Weighted clusters for a compass-type model on a six-coordinated tetragonal net, K = (1, 0.2)

Spins 1/2 with Pauli matrices σ = (X, Y, Z) sit on an infinite six-coordinated tetragonal net. Its 3D cell has two sites (A1, A2), and A2(−1,−1,0) is A2 shifted by (−1,−1,0) cells. Each cell's six bonds form two symmetry classes:
class 1, K₁ = 1: x-bonds A1–A2, A1–A2(−1,−1,0); y-bonds A1–A2(−1,0,0), A1–A2(0,−1,−1) (making a connected net)
class 2, K₂ = 0.2: z-bonds A1–A1(0,0,1), A2–A2(0,0,1) (making chains)
H = Σ K σᵞᵢσᵞⱼ counts each bond once. Here γ is the bond's own axis. Bound the ground-state energy per site, e.

Bounds are rounded outwards (lower ones down, upper ones up). Gaps and percentages come from the printed numbers.

Let k₁, k₂ be the means of ⟨σᵞσᵞ⟩ over each class. Then e = 2k₁ + 0.2 k₂. A symmetry that permutes the bonds' axes permutes X, Y and Z with them, by a rotation that includes time reversal if the permutation is odd. A site's half of its bonds splits by axis into anticommuting sums, with norms (1, 1, 0.2) at A1. Their squares add, so e ≥ −√(1² + 1² + 0.2²) ≥ −1.4283.

Any state bounds e from above. These repeat a unit along the given cell vectors, perhaps with commuting or disjoint gates on top, so that interval arithmetic can evaluate them on the infinite lattice.
optimized unit | repeated by | e ≤
two unentangled spins | (1,0,0) (0,1,0) (0,0,1) | −1 + 10⁻⁶
two spins with 6 commuting gates exp(−iθSᶻSᶻ), one a bond, in local axes | (1,0,0) (0,1,0) (0,0,1) | −1.1255
one 12-site cluster | (1,1,−2) (1,0,1) (1,−1,−2) | −1.0752
one 12-site cluster joined by one 4-site, two 3-site and one 2-site gate | (1,1,−2) (1,0,1) (1,−1,−2) | −1.1299

For Anderson's cluster bound, spread one cell's total couplings, 4 for k₁ and 0.4 for k₂, over the matching terms in a cluster, to make an operator W. Averaged over its symmetry copies, ⟨W⟩ = 2e in the ground state, so e ≥ λ/2 for its lowest eigenvalue λ. The weights can be tuned, and other terms added with weights that cancel over equivalent places, since neither changes that average. These are six of 48 clusters tried with tuned weights, each the best trade-off of bound and simplicity in its size range, except V, picked as a weaker contrast:
I, a pentagon: A1, A2, A1(1,0,0), A2(0,−1,0), A1(0,0,1)
II, a pentagon with two of its 18 neighbours: A1, A2, A1(1,0,0), A2(0,−1,0), A1(0,0,1), A2(0,0,1), A2(0,−1,−1)
III, a pentagon with four of its 18 neighbours: A1, A2, A1(1,0,0), A2(0,−1,0), A1(0,0,1), A2(0,0,1), A2(0,−1,−1), A1(1,1,0), A1(1,−1,0)
IV, a pentagon with six of its 18 neighbours: A1, A2, A1(1,0,0), A2(0,−1,0), A1(0,0,1), A2(0,0,1), A2(0,−1,−1), A2(−1,−1,0), A2(−1,0,1), A1(0,−1,0), A1(0,1,1)
V, A1 with its six neighbours and four further sites: A1, A1(0,0,1), A1(0,0,−1), A2, A2(−1,0,0), A2(−1,−1,0), A2(0,−1,−1), A2(0,−1,0), A2(0,0,−1), A2(−1,0,1), A2(−1,−1,−1)
VI, a class-2 bond with eight of its ten neighbours and four further sites: A1, A1(0,0,1), A2, A2(0,−1,0), A2(−1,−1,0), A2(−1,0,1), A2(−1,0,0), A2(0,0,1), A2(0,−1,−1), A2(−1,−1,1), A1(1,0,0), A1(0,−1,0), A1(−1,0,1), A1(0,1,1)

The table has certified lower bounds on e, with the number of free weights in brackets. The gap is from a row's best bound to the best trial state's energy, relative to that energy's magnitude, 1.1299.
cluster | sites | bonds by class | equal weights | tuned weights | added pair terms | added four-site terms | gap | seconds
I | 5 | 4+1 | −1.3968 | −1.3797 (1) | −1.3797 (6) | −1.3797 (12) | 22% | 0.1
II | 7 | 6+3 | −1.3594 | −1.3267 (3) | −1.3267 (18) | −1.3249 (162) | 17% | 1
III | 9 | 8+3 | −1.3644 | −1.2973 (4) | −1.2973 (27) | not run | 15% | 0.5
IV | 11 | 12+3 | −1.2854 | −1.2734 (6) | −1.2670 (56) | not run | 12% | 8
V | 11 | 8+6 | −1.7139 | −1.4227 (2) | −1.4227 (16) | not run | 26% | 1
VI | 14 | 16+5 | −1.3251 | −1.2670 (3) | −1.2305 (24) | not run | 8.9% | 23
On VI, tuned weights close 30% of the gap from −1.3251 and added pair terms 19%. The 9 sites of III beat the 11 of V by 0.1254.

Number the sites of IV from 1 to 11. Each row's terms share its weight evenly.
for | terms | equal weight | mean in a ground state of that W | tuned weight
k₁ | 1–2, 4–5 | 2/3 | −0.511 | 1.07
k₁ | 1–7, 5–6 | 2/3 | −0.663 | 0.66
k₁ | 1–8, 5–9 | 2/3 | −0.619 | 0.49
k₁ | 2–3, 3–4 | 2/3 | −0.656 | 0.76
k₁ | 2–11, 4–10 | 2/3 | −0.663 | 0.58
k₁ | 8–10, 9–11 | 2/3 | −0.636 | 0.44
k₂ | 1–5 | 2/15 | −0.142 | 0.17
k₂ | 2–6, 4–7 | 4/15 | −0.198 | 0.23
Equal weights let k₁ be −0.663 on 1–7 but −0.511 on the equivalent 1–2. Tuning gives these two terms the weights 0.33 and 0.54, and both means become −0.621 in a mixture of the tuned W's lowest states. With these rounded weights, interval Cholesky factorization proves W ≥ −2.5468, so e ≥ −1.2734.

The best lower bound is the table's entry for VI with added pair terms, whose certificate isn't printed. So −1.2305 ≤ e ≤ −1.1299, which is 0.1299 to 0.2305 below the unentangled state's −1. Diagonalizing 14 sites with periods (1,1,−1) (1,0,2) (1,−1,−2) gives an uncertified −1.1659.
uncertified mean | optimum of cluster VI | best trial state | difference × coefficient in e
k₁ | −0.5997 | −0.5640 | 0.0714
k₂ | −0.1555 | −0.0095 | 0.0292
The last column adds up to 0.1006, which is cluster VI's gap.

Retuning cluster IV, without added terms, at other values of K₂ gives these bounds, beside its uncertified means:
K₂ | e ≥ | k₁ | k₂
−0.4 | −1.3195 | −0.60 | 0.30
−0.2 | −1.2734 | −0.62 | 0.16
0 | −1.2575 | −0.63 | −0.0001
0.4 | −1.3195 | −0.60 | −0.30
0.6 | −1.3919 | −0.57 | −0.42
1 | −1.5989 | −0.50 | −0.60
Used as a trial state at another K₂, the original ground state has energy e + (k₂)(K₂ − 0.2), which can't be below that row's bound. Since e ≤ −1.1299, K₂ = 1 gives k₂ ≥ (−1.5989 + 1.1299)/0.8 ≥ −0.587 and K₂ = −0.4 gives k₂ ≤ (−1.3195 + 1.1299)/(−0.6) ≤ 0.316.